Rydberg blockade on a hexagonal trapezohedron, at detuning Δ = 6

Among 14 atoms, the blockaded pairs are the path 1–2–…–12, 1–12, 1–13, 2–14, 3–13, 4–14, 5–13, 6–14, 7–13, 8–14, 9–13, 10–14, 11–13, 12–14. No such pair may be doubly excited. In units of half the Rabi frequency, H = −Σ σˣᵢ − Δk on the allowed configurations, where k counts excited atoms and Δ = 6. Bound the lowest energy E₀.

Bounds, including those on Hψ/ψ, ⟨k⟩ and the cliques' levels, are rounded outwards (lower ones down, upper ones up). Widths come from the printed bounds.

Keeping the blockade only inside the cliques {1,2}, {3,13}, {4,5}, {6,7}, {8,14}, {9,10}, {11,12} enlarges the space, which can only lower the energy. Each clique is then a superatom whose drive grows as √size, with lowest level −(6 + √(36 + 4×2))/2 > −6.317, so E₀ ≥ −7×6.317 = −44.219.

Off-diagonal elements are ≤ 0, so E₀ ≥ min Hψ/ψ for any ψ > 0 (Barta). The N(k) configurations with k excitations leave at most F(k) atoms free to be excited. Take ψ = 3.1ᵏ. Then Hψ/ψ (last column) is lowest for an excited set that leaves the most free:
k | N | such a set | its free atoms | F | −k/3.1 − 6k − 3.1F ≥
0 | 1 | {} | {1…14} | 14 | −43.4
1 | 14 | {1} | {3…11,14} | 10 | −37.33
2 | 67 | {1,3} | {5…11,14} | 8 | −37.45
3 | 142 | {1,3,5} | {7…11,14} | 6 | −37.57
4 | 145 | {1,3,5,7} | {9,10,11,14} | 4 | −37.7
5 | 66 | {1,3,5,7,9} | {11,14} | 2 | −37.82
6 | 14 | {1,3,5,7,9,11} | {14} | 1 | −41.04
7 | 2 | {1,3,5,7,9,11,14} | {} | 0 | −44.26
So this ψ gives E₀ ≥ −44.26. From above, ψ = 6.9ᵏ weights the rows by N×47.61ᵏ, mostly k = 5 (1.25%), k = 6 (12.65%) and k = 7 (86.04%). The unrounded weights give ⟨k⟩ ≥ 6.846, so E₀ ≤ −(6 + 2/6.9)⟨k⟩ ≤ −43.06.

Now let ψ be any function of k. Barta gives E₀ ≥ −43.14 if every ratio r(k) = ψ(k+1)/ψ(k) has F(k)r(k) ≤ 43.14 − 6k − k/r(k−1). Rounding each down:
  r(0) = 43.14/14 → 3.081
  r(1) = (43.14 − 6 − 1/3.081)/10 → 3.681
  r(2) = (43.14 − 12 − 2/3.681)/8 → 3.824
  r(3) = (43.14 − 18 − 3/3.824)/6 → 4.059
  r(4) = (43.14 − 24 − 4/4.059)/4 → 4.538
  r(5) = (43.14 − 30 − 5/4.538)/2 → 6.019
  r(6) = (43.14 − 36 − 6/6.019)/1 → 6.143
and finally 43.14 − 42 − 7/6.143 ≈ 0.00049 ≥ 0. This is a tridiagonal eigenproblem with squared off-diagonals (k+1)F(k) = 14, 20, 24, 24, 20, 12, 7. Rayleigh's upper bound replaces F(k) by its mean (k+1)N(k+1)/N(k), giving 14, 2²×67/14 ≈ 19.1, 3²×142/67 ≈ 19.1, 4²×145/142 ≈ 16.3, 5²×66/145 ≈ 11.4, 6²×14/66 ≈ 7.64, 7²×2/14 ≈ 7.00.

Barta's and Rayleigh's bounds, each optimized separately, with parameters counted after symmetry and widths relative to the 1.135951 that driving provably gains below −42:
  ψ(k), from the two tridiagonal eigenvalues (7 parameters): [−43.1396, −43.0820], 5.1%
  a factor per excited atom (2 parameters): [−44.2164, −43.0789], 100%
  × a function of k (8 parameters): [−43.1396, −43.0871], 4.6%
  × a factor per free atom (10 parameters): [−43.13610, −43.13594], 0.014%
  × second-neighbour pair factors (14 parameters): [−43.135965, −43.135944], 0.0018%
  eigenvector (all 451 configurations): [−43.135952, −43.135951]

Eigenvectors also give E₀ ≥ −41.4327 at Δ = 5.75 and −44.8428 at 6.25. By concavity in Δ, the ground state's ⟨k⟩ lies between 4(43.135951 − 41.4327) = 6.813004 and 4(44.8428 − 43.135951) = 6.827396. So a measurement finds one of the 2 maximum independent sets with probability ≥ ⟨k⟩ − 6 ≥ 0.813004 (numerically 0.83).